Weighted clusters for the mixed-spin (1, 1/2) XXZ model on a partly triangle-decorated square-octagon lattice, J = (−1, −0.5, −1), Δ = −4

Spins 1 (A sites) and 1/2 (B sites) sit on the infinite square-octagon lattice with an extra site joined to both ends of each bond of one kind. Its 2D cell has eight sites (A1 to A4, B1 to B4), and A4(0,−1) is A4 shifted by (0,−1) cells. Each cell's 14 bonds form three symmetry classes:
class 1, J₁ = −1: A1–A2, A1–A3, A2–A4, A3–A4 (original bonds, making squares)
class 2, J₂ = −0.5: A1–B1, A1–B4, A2–B1, A2–B2, A3–B3, A3–B4, A4–B2, A4–B3 (making octagons)
class 3, J₃ = −1: A1–A4(0,−1), A2–A3(−1,0) (original bonds, making dimers)
H = Σ J (SˣᵢSˣⱼ + SʸᵢSʸⱼ + Δ SᶻᵢSᶻⱼ) counts each bond once, with Δ = −4 and ħ = 1. Bound the ground-state energy per site, e.

Bounds are rounded outwards (lower ones down, upper ones up), and the levels in the term-by-term sum down. Unless stated otherwise, gaps and percentages come from the printed numbers.

Let t₁, t₂, t₃ be the means of ⟨SˣSˣ + SʸSʸ⟩ over each class and z₁, z₂, z₃ those of ⟨SᶻSᶻ⟩ over each class. Then e = −0.5 t₁ − 0.5 t₂ − 0.25 t₃ + 2z₁ + 2z₂ + z₃. One bond splits by its total Sᶻ, with levels −2 ± √6, −4, 1, −1, 4 in classes 1 and 3; −0.5 ± √0.375, 1 in class 2. Term by term, e ≥ −(3/4) × 4.4495 − 1.1124 > −4.4496.

Any state bounds e from above. These repeat a unit along the given cell vectors, perhaps with commuting or disjoint gates on top, so that interval arithmetic can evaluate them on the infinite lattice.
optimized unit | repeated by | e ≤
16 unentangled spins | (1,1) (1,−1) | −3.0069
16 spins with 28 commuting gates exp(−iθSᶻSᶻ), one a bond, in local axes | (1,1) (1,−1) | −3.0487
two 8-site clusters | (1,1) (1,−1) | −3.0378
two 8-site clusters joined by four 3-site gates | (1,1) (1,−1) | −3.0506

For Anderson's cluster bound, spread one cell's total couplings, −4 for t₁, −4 for t₂, −2 for t₃, 16 for z₁, 16 for z₂ and 8 for z₃, over the matching terms in a cluster, to make an operator W. Averaged over its symmetry copies, ⟨W⟩ = 8e in the ground state, so e ≥ λ/8 for its lowest eigenvalue λ. The weights can be tuned, and other terms added with weights that cancel over equivalent places, since neither changes that average. These are five of 34 clusters tried with tuned weights, each the best trade-off of bound and simplicity in its size range, except IV, picked as a weaker contrast:
I, a class-2 bond with three of its four neighbours: A1, B1, A2, A3, A4(0,−1)
II, a class-2 bond with three of its four neighbours and one further site: A1, B1, A2, A3, A4(0,−1), A4
III, B1 with its two neighbours and five further sites: B1, A1, A2, A3, A4, B3, A3(−1,0), A4(0,−1)
IV, B1 with its two neighbours and six further sites: B1, A1, A2, B2, B4, A3(−1,0), A4(0,−1), B2(0,−1), B4(−1,0)
V, B1 with its two neighbours and eight further sites: B1, A1, A2, A3, A4, B2, B4, A3(−1,0), A4(0,−1), B2(0,−1), B4(−1,0)

The table has certified lower bounds on e, with the number of free weights in brackets. The gap is from a row's best bound to the best trial state's energy, relative to that energy's magnitude, 3.0506.
cluster | sites | bonds by class | equal weights | tuned weights | added one- and two-site terms | added three-site terms | gap | seconds
I | 5 | 2+2+1 | −3.1400 | −3.0862 (4) | −3.0636 (11) | −3.0608 (24) | 0.33% | 0.4
II | 6 | 4+2+1 | −3.1406 | −3.0768 (8) | −3.0609 (23) | −3.0591 (74) | 0.28% | 3
III | 8 | 4+4+2 | −3.0790 | −3.0683 (6) | −3.0588 (15) | −3.0582 (54) | 0.25% | 7
IV | 9 | 1+6+2 | −3.7687 | −3.1133 (4) | −3.0959 (9) | −3.0955 (21) | 1.5% | 3
V | 11 | 4+8+2 | −3.3186 | −3.0599 (10) | −3.0529 (25) | not run | 0.075% | 27
On V, tuned weights close 97% of the gap from −3.3186 and added one- and two-site terms 2.6%. The 8 sites of III beat the 9 of IV by 0.0373.

Number the sites of III from 1 to 8. Each row's terms share its weight evenly.
for | terms | equal weight | mean in a ground state of that W | tuned weight
t₁ | 2–3 | −1 | 0.113 | −1.5
t₁ | 2–4, 3–5 | −2 | 0.155 | −2.5
t₁ | 4–5 | −1 | 0.194 | 0
t₂ | 1–2, 1–3 | −2 | 0.074 | −4
t₂ | 4–6, 5–6 | −2 | 0.114 | 0
t₃ | 2–8, 3–7 | −2 | 0.178 | −2
z₁ | 2–3 | 4 | −0.961 | 14.8
z₁ | 2–4, 3–5 | 8 | −0.960 | 0.4
z₁ | 4–5 | 4 | −0.959 | 0.8
z₂ | 1–2, 1–3 | 8 | −0.005 | 16
z₂ | 4–6, 5–6 | 8 | −0.007 | 0
z₃ | 2–8, 3–7 | 8 | −0.979 | 8
Equal weights let t₁ be 0.113 on 2–3 but 0.194 on the equivalent 4–5. Tuning gives these two terms the weights −1.5 and 0, and both means become 0.149 in a mixture of the tuned W's lowest states. For total Sᶻ = 0, 1, 2, 3, 4, W's lowest levels are −24.5486, −24.5486, −23.5579, −22.4445, −18.5631, and no other sector goes below the least of them. With these rounded weights, interval Cholesky factorization proves W ≥ −24.5486, so e ≥ −3.0686. The table's −3.0683 comes from a separate certificate, with the weights tuned to seven decimals.

That optimum still tells apart operators that the lattice makes equivalent. Added terms equalize the sets (a) and (b) in turn, each the best of up to four tried, using three of the nine further free weights.
set | added terms | mean just before its turn | weight
(a) | (Sᶻ₂)², (Sᶻ₃)² | 0.981 | −6.3
(a) | (Sᶻ₄)², (Sᶻ₅)² | 0.980 | −0.07
(a) | (Sᶻ₇)², (Sᶻ₈)² | 0.996 | 6.37
(b) | SˣSˣ + SʸSʸ on 1–4, 1–5 | 0.094 | 0.35
(b) | SˣSˣ + SʸSʸ on 2–6, 3–6 | 0.055 | −0.35
The twelve earlier weights are now −1.63, −2.31, −0.06, −3.97, −0.03, −2, 14.92, 2.19, −1.11, 16.01, −0.01, 8. With this rounding, W ≥ −24.4726, so e ≥ −3.0591, a gain of 0.0095. With unrounded weights, the two steps bring 91% and 9% of the gain. The table's −3.0588 comes from a separate certificate, with all 15 free weights tuned to seven decimals.

The best lower bound is the table's entry for V with added one- and two-site terms, whose certificate isn't printed. So −3.0529 ≤ e ≤ −3.0506, which is 0.0437 to 0.0460 below the unentangled state's −3.0069. Diagonalizing 8 sites with periods (1,0) (0,1) gives an uncertified −1.7842, which the upper bound rules out for the infinite lattice.
uncertified mean | optimum of cluster V | best trial state | difference × coefficient in e
t₁ | 0.1124 | 0.1074 | 0.0025
t₂ | 0.0553 | 0.0509 | 0.0022
t₃ | 0.1144 | 0.1034 | 0.0028
z₁ | −0.9787 | −0.9811 | −0.0048
z₂ | −0.0020 | −0.0013 | 0.0014
z₃ | −0.9790 | −0.9809 | −0.0019
The last column adds up to 0.0022, which differs from cluster V's gap of 0.0023 owing to rounding.

Retuning cluster III, without added terms, at other values of Δ gives these bounds, beside some of its uncertified means:
Δ | e ≥ | z₁ | z₂ | z₃
−7 | −5.2868 | −0.99 | −0.001 | −0.99
−6 | −4.5435 | −0.99 | −0.002 | −0.99
−5 | −3.8031 | −0.98 | −0.003 | −0.99
−3 | −2.3464 | −0.93 | −0.01 | −0.96
−2 | −1.6687 | −0.78 | −0.03 | −0.84
0 | −1.0998 | −0.11 | −0.07 | −0.12
Used as a trial state at another Δ, the original ground state has energy e + (−0.5 z₁ − 0.5 z₂ − 0.25 z₃)(Δ + 4), which can't be below that row's bound. Since e ≤ −3.0506, Δ = −3 gives 0.5 z₁ + 0.5 z₂ + 0.25 z₃ ≤ (−2.3464 + 3.0506)/(−1) ≤ −0.704 and Δ = −7 gives 0.5 z₁ + 0.5 z₂ + 0.25 z₃ ≥ (−5.2868 + 3.0506)/3 ≥ −0.746.